Proving the ground-state spin of the complete graph on 6 sites as a site energy varies

The six sites have one orbital each, and the 15 bonds are 1–2–3–4–5–6, 1–3, 1–4, 1–5, 1–6, 2–4, 2–5, 2–6, 3–5, 3–6 and 4–6. The Hamiltonian is H = −t Σ hᵢⱼ + U Σ nᵢ↑nᵢ↓, where hᵢⱼ = Σσ (c†ᵢσ cⱼσ + h.c.) hops along a bond. Here t = 1 and U = 8, so energies are in units of t.

Let H(λ) be this Hamiltonian with the energy of sites 2, 3 and 4 raised by λ. E(S) is the finite model's lowest energy with five electrons and total spin S. Which spin is lowest at each point of 2 ≤ λ ≤ 5?

Lower bounds are rounded down (after a tiny safety margin that can shift even round values), intervals where the spin is proved are rounded inwards, and those that contain a crossing outwards. Percentages come from the printed intervals.

Values on a grid prove nothing in between, but each E is a minimum of functions linear in λ, and so is concave. It therefore lies above the chord through any two lower bounds, between their points, and below the straight line ⟨H(λ)⟩ of any one trial state, whose slope is that state's occupation of the shifted sites. The lower bounds below come from verified Cholesky factorizations (the numbers of multiplets are 210 for S = 1/2 and 84 for S = 3/2; 0.1 s in all), and the lines from the lowest state at each point, rounded upwards.

λ | E(1/2) ≥ | line above E(1/2) | E(3/2) ≥ | line above E(3/2) | other spins ≥
2 | −0.2524 | −4.0712 + 1.9095λ | −0.1122 | −3.7652 + 1.8266λ | 2.9999
3.5 | 2.5671 | −3.8838 + 1.8432λ | 2.5755 | −3.558 + 1.7525λ | 5.9999
3.7 | 2.9345 | −3.8388 + 1.8307λ | 2.9248 | −3.5147 + 1.7405λ | 6.3999
5 | 5.2460 | −3.3212 + 1.7135λ | 5.1304 | −3.1152 + 1.6492λ | 8.9999

The lines above E(1/2) from λ = 2 and 3.5 meet at λ ≈ 2.82655, at a height of 1.3261. The nearest rival chord, under E(3/2), is at 1.3688 there and clears both ends too, so S = 1/2 on that whole interval. Between λ = 3.5 and 3.7, the chord under E(3/2) minus the line −3.8838 + 1.8432λ above E(1/2) goes from 0.0081 to −0.01124, which gives S = 1/2 from 3.5 up to 3.583. Between λ = 3.7 and 3.5, the chord under E(1/2) minus the line −3.5147 + 1.7405λ above E(3/2) goes from 0.00935 to −0.00995, which gives S = 3/2 from 3.7 down to 3.604. The points were chosen one at a time, each near the middle of a long stretch that was still open. Using every interval's chords and the lines from its two ends, they decide this much:

point added | proved | share of the range left open
2 and 5 | S = 1/2 on (2, 2.86); S = 3/2 on (4.38, 5) | 51%
3.5 | S = 1/2 on (2, 3.55); S = 3/2 on (3.76, 5) | 7.0%
3.7 | S = 1/2 on (2, 3.583); S = 3/2 on (3.603, 5) | 0.67%

The doublet and the quartet cross somewhere in 3.583 ≤ λ ≤ 3.603. At λ = 3.5 their lines' slopes are 1.8432 and 1.7525, so raising λ favours the quartet.